Is there a gap in a qutrit chain with the move 02 ↔ 10?

Each site of an infinite chain has the states |0⟩, |1⟩, |2⟩, and H = Σhᵢ, where hᵢ acts on 2 consecutive sites as 3P₁ + P₂, with orthogonal projectors on
P₁: |02⟩ − 2|10⟩
P₂: |20⟩
Bound Δ, the infimum of the positive spectrum over all finite defects and domain walls between zero-energy states.

All bounds are rounded outwards (lower ones down, upper ones up). The percentage width comes from the printed bounds.

The moves conserve the count N(1) + N(2). Up to period 3, the repeating patterns on which no term acts are 0, 1, 2, 12, 112 and 122.

Upper bounds. H maps a finite defect in such patterns only to other shapes and positions of it, and any positive level among these is at least Δ (z is the Bloch phase per step, tried at ±1). A search of hundreds of defects for low levels gave these examples:
- …111 0 222… only hops, in steps of 1. On it 5H = 15 − 6z − 6z⁻¹. At z = 1 this is 3/5.
- …000 202 111…, …000 210 111…, …000 1002 111… and …000 1010 111… form a closed class, which stays in place. On it 5H = [[11,−6,−6,0], [−6,15,0,−6], [−6,0,15,−6], [0,−6,−6,24]]. Here the lowest level is at most 0.5621, a root of 25x³ − 250x² + 645x − 288.
- …000 202222 111… belongs to a closed class of 10 shapes, which stays in place. Here the lowest level is at most 0.4843.
- …000 20 222… reaches more than 1000 shapes. Keeping 3, 10, 40, 200, 1000 of them, always adding the narrowest neighbour (widths up to 3, 7, 22, 102, 502), and minimizing ⟨H²⟩/⟨H⟩, which ignores zero modes, gives Δ ≤ 1.99, 0.517, 0.476112, 0.476110, 0.476110.

On 3 sites, h₁+h₂ splits the strings on which it acts into connected classes:
002 010 (and 1 more with this spectrum): [[3,−6], [−6,12]]/5, eigenvalues 0, 3
020 100 (and 1 more with this spectrum): [[8,−6], [−6,12]]/5, characteristic polynomial 5x² − 20x + 12, eigenvalues (10 − 2√10)/5, (10 + 2√10)/5
022 102 110: [[3,−6,0], [−6,15,−6], [0,−6,12]]/5, eigenvalues 0, 9/5, 21/5
120 (and 3 more with this spectrum): 1

A short certificate, checked exactly, is M = {h₁,h₂} + ΣᵢΣ_P aᵢ(P) g(P) Pᵢ ≥ 0, where h = Σg(P) P:
projector | g | a₁, a₂ | g − Σa
P₁ | 3 | 1.4, 1.45 | 0.15
P₂ | 1 | 0.42, 0.43 | 0.15
The anticommutators have total weight 1 at distance 1, as in H², and farther terms commute and have products ≥ 0. So the translates of M add up to at most H² − 0.15H, and Δ ≥ 0.15. On each class of connected states on which a term acts, M is
002 010: [[87,−174], [−174,348]]/100, eigenvalues 0, 87/20
020 100: [[247,−288], [−288,336]]/100, characteristic polynomial 2500x² − 14575x + 12, eigenvalues 0.000823, 5.83
021 101: [[21,−42], [−42,84]]/25, eigenvalues 0, 21/5
022 102 110: [[84,−240,144], [−240,711,−462], [144,−462,348]]/100, characteristic polynomial x(2500x² − 28575x + 11151), eigenvalues 0, 0.405, 11.0
120 (and 1 more with this spectrum): 43/100
200 (and 1 more with this spectrum): 21/50
202 210: [[249,−294], [−294,348]]/100, characteristic polynomial 2500x² − 14925x + 54, eigenvalues 0.00362, 5.97

Lower bounds. Let εₘ be the least nonzero level of m consecutive terms with open ends. Terms more than 1 apart commute, so their products are ≥ 0, and ‖h‖ ≤ 3. Squaring the block and adding its translates, as Knabe did, then gives Δ ≥ (mεₘ − 3)/(m − 1). Gosset and Mozgunov's weights j(m + 1 − j) on the terms give (ε₇ − 1/4) at m = 7. More flexibly, a semidefinite program makes Σᵢⱼhᵢhⱼ/(m − |i − j|) − γΣhᵢ/m + Y⊗1 − 1⊗Y ≥ 0 on the block, where Y acts on the excited states of m − 1 terms, within each class of strings that they connect. Over all translates Y cancels and only distant products are missing, so H² ≥ γH and Δ ≥ γ.
m | largest matrix | εₘ ≥ | in the class of | Knabe | Gosset–Mozgunov | unknowns in Y | γ | seconds
2 | 3 | 0.7350 | 020 | none | none | 2 | 0.156 | 0.04
3 | 4 | 0.5620 | 0202 | none | none | 15 | 0.435 | 0.1
4 | 6 | 0.5121 | 02022 | none | none | 75 | 0.47562 | 0.5
5 | 9 | 0.4928 | 020222 | none | 0.0702 | 318 | 0.476083 | 2
6 | 12 | 0.4842 | 0202222 | none | 0.1688 | – | not run | 0.3
7 | 18 | 0.4802 | 02022222 | 0.0602 | 0.2302 | – | not run | 0.8

What mattered at m = 5. Each version of that inequality is limited by a worst block state (uncertified), whose products at distance 0, 1, … add up to about the best γ, in units of its energy. With Y = 0 it has 6, 63, 18, 10, 3% of its energy on successive terms, whereas Y forces equal shares.
version | % of its energy in the leading parts of h | products by distance | γ
Y = 0 | P₂: 63, P₁: 37 | 1.747, −1.545, 0.022, 0.001, 0.0001 | 0.224
no products beyond distance 1 | P₂: 80, P₁: 20 | 1.394, −1.114 | 0.279
full | P₂: 69, P₁: 31 | 1.625, −1.168, 0.018, 0.001, ≈0 | 0.476083

So 0.476083 ≤ Δ ≤ 0.476110, a width of 0.0057% of the upper bound.